Counting the vibrational levels of ²⁷Al⁺–⁸⁴Kr

Let ρ = r/(3.1 Å) > 0 be the scaled separation in ²⁷Al⁺–⁸⁴Kr, and u = 1/ρ. Without rotation, in cm⁻¹,

H = −B d²/dρ² + V, B = 0.0859, V = −1820u⁴ + 3320u⁶ − 21800u⁸ + 35750u¹⁰ − 21600u¹² + 4600u¹⁴.

B belongs to the reduced mass 20.42 daltons. V was fitted to counterpoise-corrected CCSD(T) energies in a diffuse triple-zeta basis from 2.5 to 7.3 Å (rms error 1% of the depth), so its coefficients are not the true long-range constants. The rounded numbers define H, whose continuum starts at 0.

Bound the number N of negative eigenvalues, and the scattering length of this model. All claims are about this model, not about experiment.

Bounds on the scattering length, and figures marked "at least" or "at most", are rounded outwards (lower ones down, upper ones up).

The substitution ψ(ρ) = ρφ(u) turns ⟨H⟩/B into ∫(φ′² + qφ²)du, where bound states have φ(0) = 0, and

q = V/(Bu⁴) ≈ −21190 + 38650u² − 253800u⁴ + 416200u⁶ − 251500u⁸ + 53550u¹⁰.

The long tail is now a finite well, since q ≥ 0 beyond u ≈ 1.18776. Bargmann's bound is the integral of u|q| over that well, about 14945.39 − 19231.04 + 118765.14 − 206076.64 + 140525.59 − 35183.35 = 13745.09, so N ≤ 13745.

The curve Au⁶ − Cu⁴ is solvable at zero energy, by u·exp(−√(A/B)u²/2) times Laguerre polynomials, and gains a level each time C/√(AB) passes 3, 7, 11, …. It lies under V for A = 2500 and C = 4156, as 2336 + 820u² − 21800u⁴ + 35750u⁶ − 21600u⁸ + 4600u¹⁰ ≥ 0. Then C/√(AB) = 283.60, so N ≤ 71.

By Sturm's oscillation theorem, N is the number of nodes of the solution of φ″ = qφ that decays into the repulsive wall; it need not vanish at u = 0. Enclose q between staircases and integrate from a point beyond which q ≥ 0. The higher staircase, started with φ = 0, raises H and can only lose nodes. The lower one, started with φ′ = 0, can only gain them. On 8 steps of 0.15, with the phase 0.15√(−q) of each step in units of π:

u | q at most | phase | nodes so far | q at least | phase | nodes so far
1.2 to 1.05 | 1300 | – | 0 | −13700 | 5.59 | 6
1.05 to 0.9 | −13600 | 5.57 | 5 | −24800 | 7.52 | 13
0.9 to 0.75 | −24700 | 7.50 | 13 | −27900 | 7.98 | 21
0.75 to 0.6 | −24600 | 7.49 | 20 | −27900 | 7.98 | 29
0.6 to 0.45 | −20700 | 6.87 | 27 | −24700 | 7.50 | 37
0.45 to 0.3 | −19400 | 6.65 | 34 | −20800 | 6.89 | 43
0.3 to 0.15 | −19400 | 6.65 | 41 | −20500 | 6.84 | 50
0.15 to 0 | −20400 | 6.82 | 47 | −21200 | 6.95 | 57

These staircases give 47 ≤ N ≤ 57. Once the two counts agree, no level crosses zero between the staircases, and the scattering length −3.1φ′(0)/φ(0) Å lies between theirs. Starting from u = 1.3:

steps | N | scattering length (Å) | time
16 | 51 to 56 | no bound | 60 ms
64 | 52 to 54 | no bound | 300 ms
256 | 53 | [−659, 440] | 20 ms
1024 | 53 | [−112, 27] | 70 ms
4096 | 53 | [−57, −26] | 300 ms
16384 | 53 | [−45.3, −37.9] | 1.2 s
65536 | 53 | [−42.5, −40.6] | 4.7 s

So ²⁷Al⁺–⁸⁴Kr has exactly 53 vibrational levels in this model. Bargmann's integral is 259 times that, and the solvable curve has 18 too many. The semiclassical count, the integer part of ∫√(−q)du/π + 1/4 = 53.530, is right. Gribakin and Flambaum's estimate of the length is −451.233 tan 53.0297355π = −42.28 Å, which is not excluded. Some other isotopes, with 65536 steps:

pair | B | semiclassical | N | scattering length (Å)
²⁷Al⁺–⁸²Kr | 0.08641 | 53.37 | 53 | [190.6, 192.8]
²⁷Al⁺–⁸⁶Kr | 0.08544 | 53.67 | 53 | [−273.6, −271.1]

Gaps and ratios use the printed bounds unless stated. Intermediate decimals and uncertified values are each rounded from full precision.